Ranking 4 shapes of H₆⁵⁺

Shape I: Sites 1–6 are fixed at (0,0,0), (1,0,0), (1,0,1), (1,1,1), (2,1,1) and (3,1,1), in units of 1.4.
Shape II: Sites 1–6 are fixed at (0,0,0), (0,0,1), (0,1,1), (1,1,1), (2,0,1) and (2,1,1), in units of 1.4.
Shape III: Sites 1–6 are fixed at (0,0,0), (0,0,1), (0,1,1), (1,1,0), (1,1,1) and (2,1,1), in units of 1.4.
Shape IV: Sites 1–6 are fixed at (0,1,1), (1,0,1), (1,1,1), (2,1,0), (2,1,1) and (3,1,1), in units of 1.4.
Each site holds a proton. An electron in ℝ³ has H = −½Δ − Σ Zᵢ/rᵢ in atomic units, Zᵢ being the 6 charges and rᵢ its distances to them. How do I, II, III and IV rank by the ground energy E, and by E + U with the nuclear repulsion U?

Bounds are rounded outwards (lower ones down, upper ones up). Differences and the percentage come from the printed bounds.

First, each one's point group, its repulsion, and the upper bound from an atomic orbital exp(−Zᵢrᵢ) on the best site:
I (C₁): U = 5/1.4 + 3/√3.92 + 2/√5.88 + 1/2.8 + 1/√9.8 + 2/√11.76 + 1/√21.56 is in [7.386601, 7.386602]. Site 3 feels the potential 2/1.4 + 2/1.98 + 1/3.13 ≈ 2.76, and gives E ≤ −2.98.
II (C₁): U = 5/1.4 + 3/√3.92 + 1/√5.88 + 2/2.8 + 3/√9.8 + 1/√11.76 is in [7.463256, 7.463257]. Site 4 feels the potential 2/1.4 + 2/1.98 + 1/2.42 ≈ 2.85, and gives E ≤ −3.07.
III (C₁): U = 5/1.4 + 5/√3.92 + 2/√5.88 + 1/2.8 + 1/√9.8 + 1/√11.76 is in [7.889783, 7.889784]. Site 5 feels the potential 3/1.4 + 1/1.98 + 1/2.42 ≈ 3.06, and gives E ≤ −3.20.
IV (C₂): U = 5/1.4 + 4/√3.92 + 1/√5.88 + 2/2.8 + 2/√9.8 + 1/4.2 is in [7.595384, 7.595385]. Site 3 feels the potential 3/1.4 + 1/1.98 + 1/2.8 ≈ 3.01, and gives E ≤ −3.15.

By Lieb's monotonicity theorem, E can't fall if none of the 15 distances shrinks. No matching of equal nuclei does that for any two of I, II, III and IV.

Write E = −k²/2. Relative to −½Δ + k²/2, each k/rᵢ has the eigenvalue 1/n on the nth shell of Sturmians (hydrogen orbitals with exponent k) about its site. Raising these to 1/(N+1) past shell N can only strengthen the attraction, and dropping them only weaken it, so finite matrices enclose E (Birman–Schwinger). The table has these enclosures, and how many of the 6 pairs they order.
N | I | II | III | IV | by E | by E+U | time
2 | [−4.14, −2.36] | [−4.11, −2.31] | [−4.19, −2.52] | [−4.17, −2.41] | 0 | 0 | 60 ms
4 | [−3.55, −3.24] | [−3.51, −3.26] | [−3.71, −3.53] | [−3.64, −3.39] | 1 | 1 | 0.1 s
6 | [−3.501, −3.448] | [−3.469, −3.428] | [−3.683, −3.651] | [−3.601, −3.559] | 5 | 5 | 0.4 s
8 | [−3.493, −3.474] | [−3.462, −3.445] | [−3.677, −3.663] | [−3.594, −3.578] | 6 | 5 | 2.5 s

N = 8 leaves open II/IV in E + U. The ground state is invariant under its point group, and the same shells give a floor ρ under the second invariant level. So an invariant Gaussian trial function with variance σ² has Temple's E ≥ ⟨H⟩ − σ²/(ρ − ⟨H⟩).
II: 678 functions (15 s) give E ≤ ⟨H⟩ ≤ −3.4557876 and σ² ≤ 4.79×10⁻⁵; with ρ = −2.96, E(II) ≥ −3.4557876 − 4.79×10⁻⁵/0.4957876 ≥ −3.455885.
IV: 339 functions (8.2 s) give E ≤ ⟨H⟩ ≤ −3.5881036 and σ² ≤ 5.33×10⁻⁵; with ρ = −2.41, E(IV) ≥ −3.5881036 − 5.33×10⁻⁵/1.1781036 ≥ −3.588149.

With the best bounds above, the differences in E are IV − III in [0.074, 0.089], I − IV in [0.095, 0.115] and II − I in [0.018, 0.038]. So III < IV < I < II. The widest enclosure is 9.2% of the least difference between III and II, 0.207115. Despite a smaller U, I binds the electron better than II. The single orbitals wrongly put II below I. The differences in E + U are IV − I in [0.094, 0.114], II − IV in [0.00008, 0.00024] and III − II in [0.205, 0.220]. So I < IV < II < III. IV beats II although its nuclei repel more.